Stark shift of 3-methyloxetane at 20 kV/cm

Treat 3-methyloxetane (SMILES CC1COC1) as a rigid rotor with principal axes a, b and c, ignoring nuclear spin. Its calculated dipole (B3LYP/def2-SVPD) is 2.03 D along the a axis and 0.63 D along the c axis. With no angular momentum about the field, a state is a function of the field's direction n = (x, y, z) in the frame (a, b, c). In GHz, with its rounded rotational constants, a coupling of 0.5034 per D·kV/cm and L = −i n×∇ on the unit sphere,

H = 10.1 L_x² + 4.33 L_y² + 3.52 L_z² − 20.4x − 6.3z.

Bound its lowest eigenvalue E, and how well 20 kV/cm orients the dipole. All claims are about this model, not about experiment.

Bounds, including derived ones and any figure marked "at least", are rounded outwards (lower ones down, upper ones up), and the field term's minimum is rounded down. Gaps and percentages come from the printed bounds.

The field term alone gives E ≥ −21.3507. To use the kinetic energy, take Barta's bound E ≥ min Hψ/ψ with ψ = exp(k·n). The linear part of this local energy is (7.85k_x − 20.4)x + (14.43k_z − 6.3)z, when k_y = 0, and the rest is −10.1(n×k)_x² − 4.33(n×k)_y² − 3.52(n×k)_z². Cancelling the linear part, with k ≈ (2.6, 0, 0.437), proves E ≥ −30.1, worse than before. The better choice k = (1.28, 0, 0.28) has

Hψ/ψ ≈ −10.352x − 2.2596z − 0.3395x² + 3.1037xz − 6.559y² − 7.0943z².

Add 7.438(x² + y² + z² − 1), which is zero, and complete the squares:

7.099(x + 0.2186z − 0.7292)² + 0.879y² + 0.00446(z + 0.3972)² − 11.2129.

Done in exact fractions, this gives E ≥ −11.213.

From above, k = (1.54, 0, 0.3) has |⟨n⟩| = coth 2|k| − 1/(2|k|) = 0.6850849, with |k| = 1.568949, and energy (0.6850849/1.568949)(3.925·1.54² + 7.215·0.3² − 20.4·1.54 − 6.3·0.3). Hence E ≤ −10.195.

For a convergent ladder, keep the spherical harmonics up to J, and within the rest replace the field term by its minimum, about −21.3507. That lowers H and leaves only shell J + 1 coupled; higher shells lie above 3.52(J + 2)(J + 3) − 21.3507. At J = 0 the coupled levels solve E = −20.4²/[3(−13.50 − E)] − 6.3²/[3(−6.92 − E)], the rest of shell 1 lies at −7.73, and the bound is the least of all these.

J | lower | Ritz (upper) | gap/|E| | time
0 | −21 | 0 | 205% | 4 ms
1 | −12.3 | −8.8 | 34% | 4 ms
2 | −10.31 | −10.17 | 1.4% | 5 ms
3 | −10.2574 | −10.2548 | 0.025% | 6 ms
4 | −10.256756 | −10.256733 | 0.00022% | 6 ms
5 | −10.256753 | −10.256751 | 1.9×10⁻⁵% | 7 ms

So the exponentials miss E by 9.3% from below and 0.60% from above, and the ladder passes them at J = 2 and J = 3. Second-order perturbation theory, −(20.4²/7.85 + 6.3²/14.43)/3 = −18.59, is too low by at least 8.3. Harmonic libration about the field, with quanta 13.22 and 13.60, gives half their sum less 21.3507, or −7.94, too high by at least 2.3. Taken alone, the dipole along a gives [−9.8160, −9.8159] and the dipole along c gives [−0.87916, −0.87915]; their sum is too low by at least 0.43.

E is concave in the field, and its slope against the relative field is −√(20.4² + 6.3²)⟨cos⟩, for the angle between dipole and field. At 19.8 and 20.2 kV/cm it is at least −10.1109 and −10.40296, against at most −10.25675 midway. So (−10.1109 + 10.25675)/0.01 ≤ √(20.4² + 6.3²)⟨cos⟩ ≤ (−10.25675 + 10.40296)/0.01, and for 3-methyloxetane ⟨cos⟩ lies in [0.6831, 0.6849]. The last Ritz state has ⟨n⟩ = (0.673, 0, 0.139), uncertified, for a dipole along (0.955, 0, 0.295). The next eigenvalue of this H, 7.85 above E without a field, lies in [8.011683, 8.011687] by the last row's matrices, which is 18.2684 to 18.2685 above it.

Gaps and ratios use the printed bounds unless stated. Intermediate decimals and uncertified values are each rounded from full precision. The comparisons with E use the table's best bounds, which are tighter than the worked exponentials'.